Forces and potentials from energy bounds for ¹A₁ and ³B₂ in CH₂⁶⁺ (isosceles triangle with apex angle 120°, R = 0.6 bohr)

Two electrons move in the continuum around fixed nuclei: H(1) and H(2) are each a distance R from C, at an angle of 120°, where R = 0.6. In atomic units Ĥ = h₁ + h₂ + 1/r₁₂, with h = −∇²/2 − 1/r_H(1) − 6/r_C − 1/r_H(2). Energies omit the nuclear repulsion, 2·6/0.6 + 1/1.039 ≈ 20.962. The point group is C2v, with H(1) at (0, 0.52, −0.23), C at (0, 0, 0.07) and H(2) at (0, −0.52, −0.23). In each of the sectors ¹A₁ (totally symmetric) and ³B₂ (transforming like y), the levels are E₀ ≤ E₁ ≤ …, with each multiplet counted once. What does an enclosure of E₀ prove about the exact state?

Bounds are rounded outwards (lower ones and ρ down, upper ones up), and the factor 2λ + 2c − s is rounded up. Relative widths come from the printed numbers.

Certified lower bounds on the levels of h include −21.343 (1a₁), −7.722 (1b₂), −7.500 (2a₁), −6.478 (3a₁), −3.644 (2b₂) and −3.421 (3b₂). Their sums bound the levels of Ĥ, as the repulsion is positive. Bazley's projection, 1/r₁₂ ≥ (Q r₁₂ Q)⁻¹ with Q spanned by the pairs of 43 orbitals, restores part of it:

sector | some low configurations without repulsion | Bazley's E₀ ≥ | Bazley's E₁ ≥
¹A₁ | (1a₁)² −42.686, 1a₁ 2a₁ −28.843, 1a₁ 3a₁ −27.821 | −39.334 | −27.236
³B₂ | 1a₁ 1b₂ −29.065, 1a₁ 2b₂ −24.987, 1a₁ 3b₂ −24.764 | −27.600 | −24.151

A normalized ψ of K correlated Gaussians has λ = ⟨Ĥ⟩ and r = (Ĥ − λ)ψ. Even with half its kinetic energy, h is certified to stay above −41. So with T the electrons' kinetic energy and any s > 0, Ĥ + c ≥ (T + s)/2 for c = 82 + s/2. Given ρ ≤ E₁ and μ ≥ ⟨r|(Ĥ + c)⁻¹|r⟩, the weighted Temple inequality bounds λ − E₀ by ε = μ(ρ + c)/(ρ − λ). Where Bazley's bound on E₀ is closer, ε is the distance to that. The part χ of ψ orthogonal to the exact state lies above ρ and has ⟨χ|Ĥ − E₀|χ⟩ ≤ ε, so ‖χ‖² ≤ b = ε/(ρ − λ) and ⟨χ|T|χ⟩ ≤ τ = 2ε + (2λ + 2c − s)b. By hydrogen's inequality ⟨χ|1/r|χ⟩ ≤ ‖χ‖‖∇χ‖, its 1/r₁₂ is at most √(bτ), and its Σ1/r over both electrons twice that. For an operator A ≥ 0, √⟨A⟩ obeys the triangle inequality, so the exact mean lies between the two values (√⟨ψ|A|ψ⟩ ± √⟨χ|A|χ⟩)², once the larger is divided by 1 − b. Each step is rounded outwards, with μ covering the rounding of λ, and each ± has one more unit in its last digit for the rounding of the root before it.

¹A₁ has ρ = −27.236, s = 20 and c = 92. Some smaller bases give:

K | λ | μ | ε | b | τ | √(T in ψ) ± √τ | exact T
16 | −39.0771 | 0.00874 | 0.0479 | 0.00405 | 0.444 | 5.702 ± 0.668 | [25, 41]
32 | −39.08032 | 0.000669 | 0.00366 | 0.000310 | 0.0340 | 5.702 ± 0.186 | [30.4, 34.7]
64 | −39.080584 | 3.78×10⁻⁵ | 0.000207 | 1.75×10⁻⁵ | 0.00192 | 5.7021 ± 0.0440 | [32.0, 33.1]

At K = 128 (25 s), λ = −39.0805974 and μ = 3.93×10⁻⁶. Rounding up, ε = 0.0000215, b = 0.0000215/11.8445974 = 1.82×10⁻⁶, τ = 2·0.0000215 + 85.84·1.82×10⁻⁶ = 0.000200 and √(bτ) = 1.91×10⁻⁵.

A | mean in ψ | its root ± √(bound in χ) | exact mean | relative width
T | 32.51374 | 5.7021 ± 0.0143 | [32.35, 32.68] | 1.0%
1/r₁₂ | 3.446618 | 1.85651 ± 0.00439 | [3.430, 3.463] | 0.96%
Σ1/r_H(1) | 3.360621 | 1.83320 ± 0.00620 | [3.337, 3.384] | 1.4%
Σ1/r_C | 11.386619 | 3.37441 ± 0.00620 | [11.344, 11.429] | 0.75%

³B₂ has ρ = −24.151, s = 20 and c = 92. Some smaller bases give:

K | λ | μ | ε | b | τ | √(T in ψ) ± √τ | exact T
32 | −27.5790 | 0.00197 | 0.0210 | 0.00613 | 0.710 | 4.807 ± 0.844 | [15, 33]
64 | −27.57983 | 0.000220 | 0.00436 | 0.00128 | 0.149 | 4.807 ± 0.388 | [19.5, 27.1]
128 | −27.579913 | 2.62×10⁻⁵ | 0.000519 | 0.000152 | 0.0176 | 4.807 ± 0.134 | [21.8, 24.5]

At K = 256 (75 s), λ = −27.579921 and μ = 7.21×10⁻⁶. Rounding up, ε = 0.000143, b = 0.000143/3.428921 = 4.18×10⁻⁵, τ = 2·0.000143 + 108.85·4.18×10⁻⁵ = 0.00484 and √(bτ) = 0.000450.

A | mean in ψ | its root ± √(bound in χ) | exact mean | relative width
T | 23.10918 | 4.8072 ± 0.0697 | [22.4, 23.8] | 6.1%
1/r₁₂ | 1.43111 | 1.1963 ± 0.0214 | [1.38, 1.49] | 7.7%
Σ1/r_H(1) | 3.38645 | 1.8402 ± 0.0301 | [3.27, 3.50] | 6.8%
Σ1/r_C | 7.55788 | 2.7492 ± 0.0301 | [7.39, 7.73] | 4.5%

The total energy E is E₀ ∈ [λ − ε, λ] plus the centres' own [20.9622, 20.9623]. The virial theorem gives the force on a uniform stretch, −R dE/dR = E + ⟨T⟩:

state | E | E + ⟨T⟩ | dE/dR | the frame tends to
¹A₁ | [−18.1185, −18.1182] | [14.2315, 14.5618] | [−24.27, −23.71] | expand
³B₂ | [−6.6179, −6.6176] | [15.7821, 17.1824] | [−28.7, −26.3] | expand

The exact means are ordered (with overlapping ones in braces) as follows.
T: ³B₂ < ¹A₁
1/r₁₂: ³B₂ < ¹A₁
Σ1/r_H(1): {³B₂, ¹A₁}
Σ1/r_C: ³B₂ < ¹A₁